Counting the bound states of a sech-type well on the line

A particle on the line has H = −d²/dx² + V with V = 4 sech⁴x − 8 sech⁶x (ħ²/2m = 1). How many levels E₀ < E₁ < … lie below the continuum among even states? Also enclose the highest of them.

Bounds are rounded outwards (lower ones down, upper ones up). Gaps and percentages come from the rounded numbers as printed.

All levels below are those among even states. Put y = sech²x ∈ (0, 1], so that y′ = −2y tanh x, tanh²x = 1 − y and V = 4y² − 8y³. The continuum starts at 0, which is also the min–max value of any level that doesn't exist.

The Pöschl–Teller potential V₀ = −6y has levels eₙ = −(2 − 2n)² for n < 1, and a continuum from 0. Since
  V − V₀ = 6y + 4y² − 8y³ = y(1 − y)(4 + 8y) + 2y ≥ 0
min–max gives E₁ ≥ 0. So there is at most one level among even states.

Take ψ = (1 + 2y)φ with φ = sech x, so that ψ′/φ = (−1 − 6y) tanh x. Averaging over the normalized φ², ⟨yⁿ⁺¹⟩/⟨yⁿ⟩ = 2(n + 1)/(2n + 3), so ⟨y⟩ = 2/3, ⟨y²⟩ = 8/15, ⟨y³⟩ = 16/35, ⟨y⁴⟩ = 128/315 and ⟨y⁵⟩ = 256/693. Then
  norm = ⟨1 + 4y + 4y²⟩ = 1 + 8/3 + 32/15 = 29/5
  kinetic = ⟨1 + 11y + 24y² − 36y³⟩ = 1 + 22/3 + 64/5 − 576/35 = 491/105
  potential = ⟨4y² + 8y³ − 16y⁴ − 32y⁵⟩ = 32/15 + 128/35 − 2048/315 − 8192/693 = −43424/3465
and E₀ ≤ (491/105 − 43424/3465)/(29/5) < −1.354. That is below 0, so the count among even states is exactly one.

For real W(x), integrating ‖ψ′ + Wψ‖² by parts gives H = A†A + U, with A = d/dx + W and U = V + W′ − W². As A†A ≥ 0, E₀ ≥ inf U, and a number lies under U if the difference can be written with no negative term. With W = (a + by) tanh x, U = −a² + (a² − 2ab + a − 2b)y + (2ab − b² + 3b + 4)y² + (b² − 8)y³, and inf U is largest near a = 0.585 and b = 1.98. For W = (13/20 + 19y/10) tanh x,
  W′ = 57y²/10 − 63y/20 and W² = 169/400 + 819y/400 + 57y²/50 − 361y³/100
  U = −169/400 − 2079y/400 + 214y²/25 − 439y³/100
  U + 29/20 = (1 − y)[(439/100)(y − 417/878)² + 327/8780] ≥ 0
so E₀ ≥ −29/20 = −1.45.

So −1.450 ≤ E₀ ≤ −1.354, a gap of 7.0% of its binding energy. Numerically (uncertified) E₀ ≈ −1.3643. On the same scale the lower bound misses it by 6.3%, and the upper by 0.75%.